Conditions for an energy difference from 2-RDM bounds: one C=S bond and two lone pairs of thioketene with its C2–S bond stretched to 1.85 Å

Thioketene (C₂H₂S, SMILES C=C=S, with its heavy atoms numbered from the left), with its C2–S bond stretched from 1.56 to 1.85 Å. It lies in the yz plane. We keep 8 electrons in 6 localized RHF/def2-SVP orbitals, and freeze the other 22. Filled in the mean field: 1 = s(S), 2 = σ(C2–S), 3 = πy(C2–S), 4 = px(S). Empty: 5 = πy*(C2–S), 6 = σ*(C2–S).

H = Σ h_pq E_pq + ½ Σ (pq|rs)(E_pq E_rs − δ_qr E_ps), where E_pq = a_p†a_q + b_p†b_q, and a and b annihilate up and down electrons. Our bounds are for this finite model, defined by these rounded integrals, with h_pq = h_qp, (pq|rs) = (qp|rs) = (rs|pq) and all others zero. All energies are in millihartree.
h11 = −3550, h22 = −3515, h33 = −3011, h44 = −3080, h55 = −2513, h66 = −2943, h12 = −243, h16 = 176, h26 = 203, h35 = 226
(11|11) = 545, (11|22) = 342, (11|33) = 409, (11|44) = 457, (11|55) = 291, (11|66) = 420, (22|22) = 626, (22|33) = 396, (22|44) = 365, (22|55) = 468, (22|66) = 517, (33|33) = 401, (33|44) = 377, (33|55) = 348, (33|66) = 400, (44|44) = 454, (44|55) = 294, (44|66) = 398, (55|55) = 503, (55|66) = 412, (66|66) = 500
(12|12) = 17, (13|13) = 70, (14|14) = 93, (15|15) = 27, (16|16) = 63, (23|23) = 35, (24|24) = 20, (25|25) = 38, (26|26) = 125, (34|34) = 20, (35|35) = 90, (36|36) = 23, (45|45) = 6, (46|46) = 23, (56|56) = 30
(11|12) = −3, (11|16) = 30, (11|26) = −84, (11|35) = −100, (22|12) = 30, (22|16) = −78, (22|26) = 82, (22|35) = 56, (33|12) = 19, (33|16) = −31, (33|26) = −25, (33|35) = −41, (44|12) = 18, (44|16) = −19, (44|26) = −60, (44|35) = −63, (55|12) = 4, (55|16) = −44, (55|26) = 98, (55|35) = 88, (66|12) = 18, (66|16) = −41, (66|26) = 18
(12|16) = −29, (12|26) = −15, (12|35) = −4, (13|15) = −42, (13|23) = 19, (13|25) = 2, (13|36) = −17, (13|56) = 9, (14|24) = 18, (14|46) = −19, (15|23) = −12, (15|25) = −6, (15|36) = 7, (15|56) = −8, (16|26) = −10, (16|35) = −17, (23|25) = 24, (23|36) = −9, (23|56) = 27, (24|46) = −16, (25|36) = 14, (25|56) = 28, (26|35) = 81, (34|45) = −10, (36|56) = −1

Let Δ be the energy of the lowest triplet with 8 electrons less that of the lowest singlet with 8, which is a spin gap within these orbitals. The difference of two lower bounds only estimates Δ. A rigorous window takes each lower bound against the other state's upper bound, so its width is the sum of the two gaps. Which conditions narrow it? The variational 2-RDM (two-electron reduced density matrix) lower bound, or bootstrap, is a semidefinite program. Its unknowns are the one- and two-body moments (expectation values), and it minimizes ⟨H⟩ under conditions that the true state meets. The moments that it finds, the minimizer, need not be those of any state. They can be taken real, and averaged over spin rotations and the changes of orbitals' signs that leave H unchanged. For an open shell, averaging over rotations makes the program smaller but the bound weaker. We start with the sum rules ⟨N⟩ = 8, ⟨E_pq N⟩ = 8⟨E_pq⟩ and ⟨S²⟩ = 0 for the singlet, or ⟨N⟩ = 8, ⟨E_pq N⟩ = 8⟨E_pq⟩ and ⟨S²⟩ = 2 for the triplet, and with ⟨O†O⟩ ≥ 0 for every O that removes two electrons (the P condition), adds two (Q) or moves one (G). At each step we try further conditions, going on to larger ones, up to a limit, if none gains much. We shortlist them by their results, and from that list keep for both states the cheapest that narrows the window at least nine tenths as much as the best. Where a cost differs between the states we give the larger.

For orbital 1, say, α1 = a1†a1, β1 = b1†b1, α1′ = 1 − α1, n1 = E11, m1 = 2 − n1, q1 = n1 − 1, and z1, s1 and d1 project on zero, single and double occupation. Numbers are computed in floating point unless they are called proved. Proved bounds are rounded outwards. Unproved energies and gains can be off by 1 in their last digit, as we round them so that they add up. Working uses the printed numbers, an expectation value given without working uses the unrounded moments, and a 0 may be a small number rounded.

The upper bounds come from trial states. Their main configurations are given as the number of electrons in each orbital, with their weights rounded down.
With 8 electrons, the lowest singlet eigenvector is at −15465.401, with 222200 92.3%, 211211 2.1%, 220220 1.9%, 221210 1.9%, 202202 0.61%, 121211 0.21%.
With 8 electrons, the lowest triplet eigenvector is at −15312.139, with 221210 93.6%, 211211 4.1%, 201212 0.81%, 212201 0.75%, 121211 0.36%, 210221 0.10%.
They put Δ at 153.262.

Step 1. P, Q and G leave gaps of 3.055 and 22.675. So the difference of the two lower bounds has an error of −19.620, and the window on Δ has width 25.730.

We look at the singlet. We show a few of the moments, rounded, in units of 10⁻⁴. We mostly pick ones that differ a lot from the trial state's, or that a test below depends on.
moment | meaning | trial state | minimizer
n5 | electrons in πy*(C2–S) | 876 | 954
m2n6 | holes in σ(C2–S) times electrons in σ*(C2–S) | 532 | 629
m3n5 | holes in πy(C2–S) times electrons in πy*(C2–S) | 1264 | 1415
n5n6 | electrons in πy*(C2–S) times electrons in σ*(C2–S) | 284 | 387
E53 | an electron from πy(C2–S) to πy*(C2–S) | 1638 | 1679
E53n5 | an electron from πy(C2–S) to πy*(C2–S), times electrons in πy*(C2–S) | −336 | −407
E62E53 | electrons from σ(C2–S) to σ*(C2–S) and from πy(C2–S) to πy*(C2–S) | −2603 | −2795
Against the trial state, the minimizer changes the terms of H that move no electrons by +5.62. Among the others, it saves most on moving two electrons from σ(C2–S) and πy(C2–S) to πy*(C2–S) and σ*(C2–S) (−3.16), then an electron from πy(C2–S) to πy*(C2–S) (−1.93), then a pair from σ(C2–S) to σ*(C2–S) (−1.48).
With K = n5 + n6 electrons excited, ⟨K(K − 1)⟩/⟨K⟩ would be 1 for double excitations alone. It is 0.91 in the trial state and 1.05 in the minimizer, whose excitations come in larger bunches.

To find the numbered tests, we scan thousands of simple inequalities at the minimizer, and pick a few that it breaks, favouring short ones with a large estimated gain.

Erdahl's T1 condition is ⟨O†O + OO†⟩ ≥ 0 for any sum O of products of three annihilators. The three-body terms cancel.
(1) This tests the amplitude for moving an electron from πy(C2–S) to πy*(C2–S) with the T1 operators u = a2a6b6, v = a2a3b5 and w = a2a5b5, writing (u,v) for ⟨u†v + vu†⟩.
(u,u) = ⟨α2α6β6 + α2′α6′β6′⟩ = ⟨α2′ − α2′α6 − α2′β6 + α6β6⟩ = 220 − 211 − 104 + 117 = 22
(v,v) = ⟨α2α3β5 + α2′α3′β5′⟩ = ⟨β5 + α2′α3′ − α2′β5 − α3′β5⟩ = 477 + 51 − 111 − 256 = 161
(w,w) = ⟨α2α5β5 + α2′α5′β5′⟩ = ⟨α2′ − α2′α5 − α2′β5 + α5β5⟩ = 220 − 72 − 111 + 264 = 301
(u,v) = ⟨a6†b6†b5a3⟩ = −6
(u,w) = ⟨a6†b6†b5a5⟩ = 58
(v,w) = ⟨−a5†a3α2′ + a5†a3β5⟩ = −4 + (−204) = −208
For O = 4u − 3v − 3w, (O,O) = 16(22) + 9(161) + 9(301) − 24(−6) − 24(58) + 18(−208) = −482, which is impossible. The trial state gives 460.

We look at the triplet. The unit is now 10⁻³.
moment | meaning | trial state | minimizer
q3 | excess electrons in πy(C2–S) | 7 | 627
q5 | excess electrons in πy*(C2–S) | −6 | −476
s3 | πy(C2–S) singly occupied | 991 | 352
m2n6 | holes in σ(C2–S) times electrons in σ*(C2–S) | 84 | 188
E62E53 | electrons from σ(C2–S) to σ*(C2–S) and from πy(C2–S) to πy*(C2–S) | 0 | −209
Against the trial state, the minimizer changes the terms of H that move no electrons by +20.61. Among the others, it saves most on moving two electrons from σ(C2–S) and πy(C2–S) to πy*(C2–S) and σ*(C2–S) (−32.35), then a pair from πy(C2–S) to πy*(C2–S) (−11.89), then an electron from πy(C2–S) to πy*(C2–S) (−10.35).

(2) An orbital that is empty or doubly occupied acts as a spin ½ (Anderson's pseudospin), which adding a pair flips. W = ¼[(n5 − 1)(n6 − 1) + (E56² + E65²)] is a product of the pseudospins of πy*(C2–S) and σ*(C2–S). It is ¼ or −¾ if neither is singly occupied, and otherwise 0. So W ≤ ¼(1 − s5).
⟨¼(1 − s5) − W⟩ = ⟨¼ + ¼ q5 − ¼ s5 − ¼ q5n6 − ½ E65²⟩ = 250 + ¼(−476) − ¼(497) − ¼(70) − ½(14) = −17.75, which is impossible. The trial state gives 2.2.

(3) X = n6 − m2, the electrons in σ(C2–S) and σ*(C2–S) less 2, takes integer values, so X² ≥ X.
⟨X⟩ = ⟨n6 − m2⟩ = 328 − 99 = 229
⟨X²⟩ = ⟨m2 + n6 + 2 z2 + 2 d6 − 2 m2n6⟩ = 99 + 328 + 2(14) + 2(34) − 2(188) = 147
⟨½X(X − 1)⟩ = ½(147) − ½(229) = −41, which is impossible. The trial state gives 1.1.

T2 is like T1, but for products of a creator followed by two annihilators. Braces limit O to some orbitals. Three sets in braces give the orbitals for each of O's three factors. Doublet or quartet limits O to that spin. We can ask that a few orbitals have a positive reduced density matrix, with only the electron numbers and spins that the other orbitals can complete. Its higher moments are new unknowns, shared with any other condition on those orbitals.
A condition's cost is its number of Lagrange multipliers: one for an equation or inequality, and r(r + 1)/2 for each spin block with r rows, which makes 2034 for P, Q and G. Its gain is the rise in the bound when we add it and solve again.
To search for good orbitals for a type of condition, we estimate the gains of many choices for one state, solve with up to three of the most promising, and list the best for that state. Other candidates may just take the orbitals of a numbered test. In all we solve with 16 conditions, and list 10.
condition | cost | singlet's gain | triplet's gain | error | width
(3) alone | 1 | 0.000 | 1.173 | −18.447 | 24.557
(1) with any coefficients | 6 | 0.092 | 0.758 | −18.954 | 24.880
density matrix of {5,6} | 15 | 0.000 | 9.808 | −9.812 | 15.922
(3) for every choice of orbitals | 15 | 0.000 | 1.653 | −17.967 | 24.077
(2) for every choice of orbitals | 30 | 0.000 | 1.052 | −18.568 | 24.678
T1 on {2,3}{5,6}{5,6} | 39 | 0.112 | 1.451 | −18.281 | 24.167
T2 on {5,6} | 39 | 0.000 | 0.777 | −18.843 | 24.953
T1 on {2}{5,6}{3,5,6} | 42 | 0.157 | 1.006 | −18.771 | 24.567
quartet T1 on {1,2,3,4,5} | 55 | 0.000 | 0.000 | −19.620 | 25.730
density matrix of {2,5,6} | 91 | 0.257 | 15.287 | −4.590 | 10.186
We keep the density matrix of {2,5,6}, and the gaps become 2.798 and 7.388.

Step 2. The triplet has the larger gap. The unit is now 10⁻⁴.
moment | meaning | trial state | minimizer
m4 | holes in px(S) | 6 | 7074
s3 | πy(C2–S) singly occupied | 9912 | 3045
m2n6 | holes in σ(C2–S) times electrons in σ*(C2–S) | 844 | 1036
E53 | an electron from πy(C2–S) to πy*(C2–S) | 40 | −1223
E63² | a pair from πy(C2–S) to σ*(C2–S) | 0 | −965

The negative eigenvalues of the whole T1 matrix, over spin orbitals, add up to −684 in those units, with most weight on products of the orbitals 246 (16%), 256 (15%), 266 (12%) and 255 (12%). Those of T2 add up to −2527, led by 6†26 (9%), 3†26 (7%), 6†56 (6%) and 4†26 (6%).

(4) This tests the amplitude for moving a pair from πy(C2–S) to σ*(C2–S) with the T1 operators u = a2a6b6, v = a2a3b3 and w = a2a4b4.
(u,u) = ⟨α2α6β6 + α2′α6′β6′⟩ = ⟨α2′ − α2′α6 − α2′β6 + α6β6⟩ = 384 − 368 − 150 + 175 = 41
(v,v) = ⟨α2α3β3 + α2′α3′β3′⟩ = ⟨α2′ − α2′α3 − α2′β3 + α3β3⟩ = 384 − 328 − 304 + 6920 = 6672
(w,w) = ⟨α2α4β4 + α2′α4′β4′⟩ = ⟨1 − α2′ − α4′ − β4′ + α2′α4′ + α2′β4′ + α4′β4′⟩ = 10000 − 384 − 3537 − 3537 + 138 + 131 + 9 = 2820
(u,v) = ⟨a6†b6†b3a3⟩ = −483
(u,w) = ⟨a6†b6†b4a4⟩ = −293
(v,w) = ⟨a3†b3†b4a4⟩ = 15
For O = 14u + v + w, (O,O) = 196(41) + 6672 + 2820 + 28(−483) + 28(−293) + 2(15) = −4170, which is impossible. The trial state gives 7947. Mixing in 4170/12117 ≈ 34% of the trial state would repair it, so alone it can close at most that much of the gap.

T2′ extends T2 by letting each of its two squares add its own single annihilators, on any of the same orbitals, to O.
We solve with 30 conditions, and list 11. From a long list like this one we also drop some at random, but never the best of all for that state.
condition | cost | singlet's gain | triplet's gain | error | width
(4) alone | 1 | 0.000 | 0.089 | −4.501 | 10.097
(4) with any coefficients | 6 | 0.000 | 0.098 | −4.492 | 10.088
quartet T1 on {1,2,3,4} | 10 | 0.000 | 0.000 | −4.590 | 10.186
T2 on {1,2} | 39 | 0.004 | 0.000 | −4.594 | 10.182
quartet T2 on {1,2}†{1,2,5}{2,3,5} | 78 | 0.044 | 0.006 | −4.628 | 10.136
density matrix of {1,2,6} | 91 | 0.347 | 0.136 | −4.801 | 9.703
T1 on {2,3,5,6} | 220 | 0.708 | 0.724 | −4.574 | 8.754
T2′ on {3,5}†{2,6}{1,2,6} | 372 | 0.033 | 0.759 | −3.864 | 9.394
T1 on {3,5,6}{1,2,5,6}{2,3,5,6} | 685 | 1.089 | 2.005 | −3.674 | 7.092
T2 on {1,2,6}†{3,5}{1,2,6} | 837 | 0.923 | 1.260 | −4.253 | 8.003
T1 on {1,2,3,5,6} | 875 | 1.253 | 2.068 | −3.775 | 6.865
We keep T1 on {3,5,6}{1,2,5,6}{2,3,5,6}, and the gaps become 1.709 and 5.383.

Step 3. The triplet has the larger gap.
moment | meaning | trial state | minimizer
m4 | holes in px(S) | 6 | 5653
q3 | excess electrons in πy(C2–S) | 67 | 5542
s3 | πy(C2–S) singly occupied | 9912 | 4401
E53 | an electron from πy(C2–S) to πy*(C2–S) | 40 | −1014
E62 | an electron from σ(C2–S) to σ*(C2–S) | −2371 | −2441

We solve with 23 conditions, and list 11.
condition | cost | singlet's gain | triplet's gain | error | width
density matrix of {2,4,6} | 91 | 0.075 | 0.443 | −3.306 | 6.574
T2 on {4,6}†{1,6}{2,4} | 172 | 0.000 | 0.319 | −3.355 | 6.773
T1 on {4}{2,3,5,6}{1,2,3,5,6} | 355 | 0.000 | 0.192 | −3.482 | 6.900
T2 on {1,2,6} | 423 | 0.064 | 0.004 | −3.734 | 7.024
T2 on {2,4,6} | 423 | 0.005 | 0.253 | −3.426 | 6.834
density matrix of {2,3,5,6} | 507 | 0.734 | 2.269 | −2.139 | 4.089
T2′ on {2,4,6} | 606 | 0.005 | 0.257 | −3.422 | 6.830
T1 on {1,2,3,4,6} | 875 | 0.054 | 0.418 | −3.310 | 6.620
T2 on {2,4,6}†{1,2,4}{3,5,6} | 1863 | 0.023 | 0.386 | −3.311 | 6.683
T2 on {2,3,4,6}†{2,4}{1,3,5,6} | 2608 | 0.029 | 0.411 | −3.292 | 6.652
all of T1 | 2695 | 0.459 | 0.640 | −3.493 | 5.993
We keep the density matrix of {2,3,5,6}, and the gaps become 0.975 and 3.114.

Step 4. The triplet has the larger gap.
moment | meaning | trial state | minimizer
m4 | holes in px(S) | 6 | 5628
q3 | excess electrons in πy(C2–S) | 67 | 5470
s3 | πy(C2–S) singly occupied | 9912 | 4508
E53 | an electron from πy(C2–S) to πy*(C2–S) | 40 | −1057
E62 | an electron from σ(C2–S) to σ*(C2–S) | −2371 | −2456

We solve with 11 conditions, and list 8.
condition | cost | singlet's gain | triplet's gain | error | width
density matrix of {1,2,4,6} | 507 | 0.190 | 0.808 | −1.521 | 3.091
T2 on {1,2,4,6} | 2380 | 0.064 | 0.159 | −2.044 | 3.866
all of T1 | 2695 | 0.070 | 0.320 | −1.889 | 3.699
T2 on {1,2,3,4,5,6}†{1,2,6}{1,2,5,6} | 4761 | 0.127 | 0.329 | −1.937 | 3.633
T2 on {1,2,3,5}†{2,3,5,6}{1,2,3,5,6} | 5476 | 0.354 | 0.226 | −2.267 | 3.509
T2 on {1,2,3,4,5,6}†{1,2,6}{1,3,5,6} | 8745 | 0.385 | 0.617 | −1.907 | 3.087
T2′ on {1,2,3,5,6}†{1,2,3,5}{1,2,3,6} | 9150 | 0.728 | 1.221 | −1.646 | 2.140
T2′ on {1,2,3,5,6} | 10455 | 0.819 | 1.345 | −1.613 | 1.925
We keep T2′ on {1,2,3,5,6}†{1,2,3,5}{1,2,3,6}, and the gaps become 0.247 and 1.893.

For comparison, P, Q and G would leave 1.261 and 13.056 with all of T1 at a cost of 2695, or 0.128 and 11.380 with all of T2′ at a cost of 30201.

For the member of the multiplet with Sz = S, which S₊ annihilates, instead of the average over rotations, P, Q and G alone would cost 5772 and leave an energy gap of 0.246 for the triplet.

For the conditions that we kept, the Lagrange multipliers write H as a constant plus terms with nonnegative expectation values (a sum-of-squares certificate, too long to print). Rounding them and the trial states, checking in exact arithmetic and rounding the result outwards proves −15465.648 ≤ E(singlet) ≤ −15465.400 and −15314.032 ≤ E(triplet) ≤ −15312.138.
So 151.368 ≤ Δ ≤ 153.510.